When do the charges 2 and −5 bind the state (0,2,0)?

An electron in ℝ³ has H = −½Δ − 2/r_A + 5/r_B in atomic units, with A and B fixed R apart. In ξ = (r_A+r_B)/R and η = (r_B−r_A)/R, that state has axial angular momentum m = 0, no node in ξ and 2 nodes in η. We enclose the critical distance R* beyond which its energy E is negative.

Bounds are rounded outwards (lower ones down, upper ones up). Gaps and percentages come from the printed bounds, and the last table's shares are rounded down.

Far apart it is A's n = 3 parabolic state with n₁ = 0 and n₂ = 2, and E ≈ −2/9 + 5/R + 45/(2R²), whose first two terms cancel at R = 22.5. By scaling, a level once bound stays so as R grows. At zero energy, 2r_Ar_B·H splits into X = −∂(ξ²−1)∂ + 3Rξ and Y = −∂(1−η²)∂ − 7Rη. The state is bound exactly when X's lowest eigenvalue α and Y's third β have α + β < 0.
Put κ² = 6R and x = κ(ξ−1). Expand in Laguerre functions, f = e^(−x/2) Σ cₖLₖ(x). X is the diagonal κ(2k+1) + κ²/2 + ¼, plus D†D with D = x d/dx + ½. D†D is a sum of squares, Σ ¼[k·cₖ₋₁ − (k+1)cₖ₊₁]². On series Σ (2l+1)uₗPₗ(η) of Legendre polynomials, Y has the form Σ [(2l+1)(l²+l−7R)uₗ² + 7R(l+1)(uₗ−uₗ₊₁)²]. Dropping squares lowers every eigenvalue, setting coefficients to zero raises it, and the negative pivots of Gaussian elimination count a form's negative eigenvalues. Forms are shown rounded, but their pivots come from the exact ones.

Take κ = 12.3, so R = 25.215, and drop the squares that reach k ≥ 2 or l ≥ 12. X − 88 leaves a tail ≥ 49.3 and
0.195c₀² + 24.80c₁² + 0.25c₁²,
with the pivots 0.195 (c₀), 25.0 (c₁), so α ≥ 88. Y + 88 leaves a tail ≥ 67.4 and this matrix:
l | diagonal | to l+1 | pivot
0 | 88 | −176.5 | 88.0
1 | 270 | −353.0 | −84.0
2 | 470 | −529.5 | 1953
3 | 700 | −706.0 | 556
4 | 972 | −882.5 | 76.2
5 | 1298 | −1059 | −8924
6 | 1690 | −1236 | 1816
7 | 2160 | −1412 | 1319
8 | 2720 | −1589 | 1209
9 | 3382 | −1765 | 1294
10 | 4158 | −1942 | 1751
11 | 2942 | – | 789
With 2 negative pivots, β ≥ −88, so R* ≥ 25.215.

Take κ = 12.8, so R = 2048/75, and zero the coefficients with k ≥ 2 or l ≥ 12. X − 96 leaves the form
−1.03c₀² + 24.57c₁² + 0.25c₁² + 0.25c₀² + 0.25(2c₁)²,
with the pivots −0.780 (c₀), 25.8 (c₁), so α < 96. Y + 96 leaves this matrix:
l | diagonal | to l+1 | pivot
0 | 96 | −191.1 | 96.0
1 | 294 | −382.3 | −86.6
2 | 510 | −573.4 | 2198
3 | 756 | −764.6 | 606
4 | 1044 | −955.7 | 79.9
5 | 1386 | −1147 | −10043
6 | 1794 | −1338 | 1925
7 | 2280 | −1529 | 1350
8 | 2856 | −1720 | 1124
9 | 3534 | −1911 | 901
10 | 4326 | −2103 | 269
11 | 5244 | – | −11201
With 3 negative pivots, β < −96, so R* < 2048/75.

With R tuned, longer cuts close in on R*:
Laguerre terms | Legendre terms | R* ≥ | R* < | gap/R* | time
2 | 4 | 9.44 | none | – | 8 ms
2 | 6 | 12.7 | none | – | 7 ms
2 | 8 | 20.8 | 64.0 | 164% | 9 ms
2 | 10 | 23.5 | 28.7 | 20% | 9 ms
2 | 12 | 25.88 | 26.53 | 2.5% | 9 ms
3 | 14 | 26.378 | 26.393 | 0.057% | 10 ms
3 | 16 | 26.38947 | 26.38973 | 0.00099% | 10 ms
4 | 18 | 26.38959 | 26.38970 | 0.00042% | 10 ms
6 | 18 | 26.3896938 | 26.3896947 | 3.4×10⁻⁶% | 20 ms
The estimate 22.5 was 15% too small.

Past 26.4, separation at E < 0 encloses the energy:
R | E | share of −2/9, at least | large-R series
29 | [−0.0223, −0.0222] | 9.9% | −0.0231
34 | [−0.0548, −0.0547] | 24% | −0.0557
42 | [−0.0898, −0.0897] | 40% | −0.0904
53 | [−0.120, −0.119] | 53% | −0.120
79 | [−0.156, −0.155] | 69% | −0.155
130 | [−0.183, −0.182] | 81% | −0.182